How a Zeeman field on C4 polarizes the rest of 3-fluorothiophene

3-Fluorothiophene, C₄H₃FS, is the planar ring S–CH–C(F)–CH–CH, numbered 1 to 5 in that order, with F6 on C3. The ring atoms lie on a circle in the yz plane, with z pointing from its centre to S1 and numbers increasing from +z towards +y, and outside bonds are radial. It has S1–C2 = 1.72, C2–C3 = 1.38, C3–C4 = 1.42, C4–C5 = 1.38, C5–S1 = 1.72, C3–F6 = 1.34 and C–H = 1.09 Å. Ĥ is the Coulomb Hamiltonian of 8 π electrons (44 more are frozen) in 6 orbitals: π₁² π₂² π₃² π₄² of Hartree–Fock (RHF) in cc-pVDZ, and the 2 virtual π combinations closest to the STO-3G space. Its rounded integrals define a finite-basis problem, not the continuum one. Energies are in Eh, with totals counted from E(RHF) = −650.160 Eh. The Fock levels are π₁ −0.695 (84% on F6), π₂ −0.529 (33% on S1), π₃ −0.350 (42% on S1), π₄ −0.337 (35% on C2), π₅ 0.203 (33% on C5) and π₆ 0.341 (37% on C3). Percentages are uncertified weights of orbitals on atoms and, below, of vectors in excitations i → a of the RHF determinant (only the largest are listed).

ψ is the lowest of 105 ¹A′ states (in Cs), with energy E₀. Let O_b be the π spin S_z on atom b, in Löwdin-orthogonalized projections of the valence STO-3G functions. Adding −εO_a to Ĥ, where a is C4, changes ⟨O_b⟩ by εR_b to first order. Bound R_b, first when b is C5. Bounds are rounded outwards. Widths are taken from the printed bounds; other table entries, intermediate steps and diagnostics use unrounded values.

As an exception, the self-response's ratio to the uncoupled one comes from the printed numbers. Its range is rounded outwards.

R_b = 2⟨f|K⁻¹|g⟩, where K = Ĥ − E₀, and f and g are O_aψ and O_bψ, both triplets. An untimed diagonalization, then verified, supplies ψ and the gap in K ⪰ Δ for each symmetry in which f has a part:
symmetry | states | lowest state | Δ | f consists of | ‖f‖ | ‖g‖ | ⟨f, g⟩
³A′ | 105 | 72% π₄ → π₅ | 0.187 | 47% π₃ → π₆ and 20% π₂ → π₆ | 0.3971 | 0.4004 | −0.1151

For any x and y, with residuals r = f − Kx and s = g − Ky, J = ⟨f, y⟩ + ⟨x, s⟩ is off by ⟨r|K⁻¹|s⟩. As ‖2K⁻¹ − 1/Δ‖ ≤ 1/Δ, R_b lies in 2J + (⟨r, s⟩ ± ‖r‖‖s‖)/Δ (Barnsley–Robinson). With x = y = 0 this is (−0.1151 ± 0.3971×0.4004)/0.187 ≈ [−1.47, 0.24]. Taking x = f/ω, with f's mean excitation energy ω = 0.293, and y likewise, gives −0.9330 + (−0.01444 ± 0.1508×0.1533)/0.187 ≈ [−1.14, −0.88]. Later rows make J stationary in larger spaces: the span of O_cψ over all atoms c, or excitations of the determinant. Widths are relative to the uncertified R_b = −1.02.
x and y | dimension | ms | 2J | centre shift | ± | R_b | relative width | R_a
x = y = 0 | 0 | 1 | 0 | −0.615 | 0.85 | [−1.47, 0.24] | 168% | [0.00, 1.69]
x ∝ f, y ∝ g | 1 | 1 | −0.933 | −0.077 | 0.124 | [−1.14, −0.88] | 25% | [1.07, 1.32]
span of all O_cψ | 5 | 1 | −0.97 | −0.074 | 0.09 | [−1.14, −0.95] | 19% | [1.13, 1.31]
singles | 8 | 0.7 | −0.859 | −0.368 | 0.463 | [−1.69, −0.76] | 91% | [0.99, 1.86]
up to doubles | 42 | 1 | −0.881 | −0.348 | 0.382 | [−1.62, −0.84] | 76% | [1.04, 1.78]
up to triples | 90 | 2 | −1.01787 | −0.00351 | 0.00356 | [−1.0250, −1.0178] | 0.71% | [1.1901, 1.1947]

The 5 vectors made from the correlated ψ give an interval 4.1 times narrower than the 42 excitations of the determinant.

For all atoms, beside the uncertified sum over uncoupled RHF orbitals:
b | bonds from C4 | ⟨f, g⟩ | uncoupled | x ∝ f, y ∝ g | span of all O_cψ | up to triples | first of all the trial spaces to fix the sign
C4 | 0 | 0.1577 | 0.356 | [1.07, 1.32] | [1.13, 1.31] | [1.1901, 1.1947] | x ∝ f, y ∝ g
C3 | 1 | −0.0462 | −0.072 | [−0.50, −0.16] | [−0.43, −0.26] | [−0.3308, −0.3263] | x ∝ f, y ∝ g
C5 | 1 | −0.1151 | −0.238 | [−1.14, −0.88] | [−1.14, −0.95] | [−1.0250, −1.0178] | x ∝ f, y ∝ g
S1 | 2 | −0.0086 | −0.045 | [−0.16, −0.05] | [−0.148, −0.070] | [−0.1071, −0.1045] | x ∝ f, y ∝ g
C2 | 2 | 0.0144 | 0.004 | [0.13, 0.40] | [0.20, 0.40] | [0.2798, 0.2869] | x ∝ f, y ∝ g
F6 | 2 | −0.0023 | −0.005 | [−0.033, 0.001] | [−0.030, −0.011] | [−0.0209, −0.0192] | span of all O_cψ

Alternation of the sign with the number of bonds provably fails at S1 and F6. By the best bounds on R_a, the self-response is 3.34 to 3.36 times the uncoupled one.